Magnetization steps of spins 3/2 on a polyhedron of 12 triangles, 3 quadrilaterals and 1 hexagon

All 13 sites have spin s = 3/2. H = Σ J Sᵢ·Sⱼ over 27 bonds:
J = 1 on the path 1–2–…–13, 1–4, 1–10, 2–7, 2–9, 3–5, 3–6, 3–7, 4–11, 5–11, 5–12, 7–9, 8–13, 9–13, 10–13, 11–13
Bound the lowest energy E(S) of each total spin. With M the total Sᶻ, which M are provably the ground state's in H − hM?

Bounds on E(S) are rounded outwards (lower ones down, upper ones up), and the largest ε is rounded up. Gaps, steps and percentages come from the printed numbers.

The polarized state has E(39/2) = 27×2.25 = 60.75. A magnon Σ uᵢS⁻ᵢ lowers this by ε if εuᵢ = Σⱼ J sⱼ(uᵢ − uⱼ). Here Σⱼ J sⱼ is 4.5 on {1,6,8,12}, 6 on {2,4,10} and 7.5 on {3,5,7,9,11,13}, which leads to ε(ε − 9)²(ε³ − (33/2)ε² + 81ε − 459/4)²(ε⁴ − 30ε³ + (1269/4)ε² − (5481/4)ε + 15795/8) = 0. The largest ε is the top root of ε⁴ − 30ε³ + (1269/4)ε² − (5481/4)ε + 15795/8, just under 11.0029. With each spin split into 2s spins 1/2, magnons are bosons whose hard cores and SᶻSᶻ repulsion (J > 0) only raise the energy, so E(39/2 − k) ≥ 60.75 − 11.0029k, and ε is the saturation field.

For S = 9/2, split H − 3M into solvable pieces, whose minima add up to a lower bound. S(A) sums the spins on the sites A, and a ⊗ b → c gives the sizes of two spins and of their sum. M′ is a piece's own M:
  0.5 S₅·S(6,12) − M′ is least at 3/2 ⊗ 3 → 3/2: 0.5×(−6) − 1×(3/2) = −4.5; likewise S₇·S(6,8) and S₁₃·S(8,12)
  0.25 S(2,3,7)² − 0.5M′ is least at spin 1/2: 0.25×0.75 − 0.5×(1/2) = −0.0625; likewise S(2,7,9)², S(3,4,5)², S(4,5,11)², S(9,10,13)² and S(10,11,13)²
  0.25 S(3,5,6)² − 0.5M′ is least at spin 1/2: 0.25×0.75 − 0.5×(1/2) = −0.0625; likewise S(3,6,7)², S(5,11,12)², S(7,8,9)², S(8,9,13)² and S(11,12,13)²
  0.5 S(1,3)·S(2,4) − M′ is least at 3 ⊗ 3 → 1: 0.5×(−11) − 1×1 = −6.5; likewise S(1,9)·S(2,10) and S(1,11)·S(4,10)
Bonds in several pieces get their full J: 2×0.5 = 1 on 1–2, 2–3, 2–7, 3–5, 3–6, 5–6 (and bonds equivalent by symmetry). The pieces' fields total 3×1 = 3 on 1; 2×1 + 2×0.5 = 3 on 2, 4, 6, 8, 10, 12; 1 + 4×0.5 = 3 on 3, 5, 7, 9, 11, 13. Subtract the squares' s(s+1) terms, 33.75. The sum is −3×4.5 − 6×0.0625 − 6×0.0625 − 3×6.5 − 33.75 = −67.5, so at M = S, E(S) ≥ −67.5 + 3S.

A moment bound minimizes ⟨H⟩ requiring only ⟨O†O⟩ ≥ 0 for spin polynomials O of a given degree, and that S² acts as S(S+1) in the moments used. From degree 2 it also uses two facts about a sector's lowest state: ⟨[H, Sᵢ·Sⱼ×Sₖ]⟩ = 0, and ⟨[O, [H, O]]⟩ ≥ 0 for O = Σ c Sᵢ·Sⱼ. At S = 9/2 the sizes are 20 (<0.1 s) and 602 (1 s) moments. Certified bounds on E(S), with the pieces retuned for each S:
S | multiplets | magnons ≥ | pieces ≥ | degree 1 ≥ | degree 2 ≥ | trial ≤
37/2 | 12 | 49.74 | 49.26 | 26.16 | 49.54 | 49.75
35/2 | 78 | 38.74 | 37.78 | 16.37 | 39.01 | 39.34
33/2 | 364 | 27.74 | 26.43 | 7.22 | 29.14 | 29.56
31/2 | 1352 | 16.73 | 16.43 | −1.32 | 19.94 | 20.41
29/2 | 4212 | 5.73 | 7.18 | −9.26 | 11.39 | 11.91
27/2 | 11,362 | −5.27 | −2.00 | −16.61 | 3.49 | 4.05
25/2 | 27,092 | −16.28 | −10.17 | −23.42 | −3.78 | −3.18
23/2 | 57,915 | −27.28 | −17.67 | −29.69 | −10.44 | −9.81
21/2 | 112,112 | −38.28 | −24.50 | −35.44 | −16.52 | −15.86
19/2 | 197,912 | −49.28 | −30.89 | −40.69 | −22.04 | −21.35
17/2 | 320,112 | −60.29 | −36.75 | −45.44 | −27.03 | −26.32
15/2 | 475,696 | −71.29 | −41.25 | −49.67 | −31.48 | −30.78
13/2 | 649,936 | −82.29 | −45.75 | −53.35 | −35.39 | −34.72
11/2 | 815,112 | −93.30 | −50.18 | −56.41 | −38.73 | −38.10
9/2 | 933,712 | −104.30 | −54.00 | −58.80 | −41.46 | −40.83
7/2 | 966,602 | −115.30 | −57.00 | −60.50 | −43.51 | −42.87
5/2 | 884,520 | −126.30 | −57.00 | −61.53 | −44.87 | −44.21
3/2 | 679,172 | −137.31 | −57.00 | −61.88 | −45.53 | −44.87
1/2 | 369,512 | −148.31 | −57.00 | −61.48 | −45.48 | −44.86

Relative to the spectrum's width, about 60.75 + 44.87 = 105.62, the worst gaps to the trial energies are 97.9% for magnons (at S = 1/2), 13% for pieces (at S = 7/2), 22% for degree 1 (at S = 37/2) and 0.67% for degree 2 (at S = 17/2).

M = S is lowest wherever its trial energy − hS is below the lower bound − hS′ of every other spin S′. That proves these steps below saturation:
  M = 35/2 between h = 39.34 − 29.14 = 10.2 and 49.74 − 39.34 = 10.4
  M = 37/2 between h = 49.75 − 39.01 = 10.74 and 60.75 − 49.75 = 11
The widest of these, at 37/39 of the full M, spans 2.4% of the saturation field. The table leaves M = 1/2, 3/2, 5/2, 7/2, 9/2, 11/2, 13/2, 15/2, 17/2, 19/2, 21/2, 23/2, 25/2, 27/2, 29/2, 31/2 and 33/2 undecided.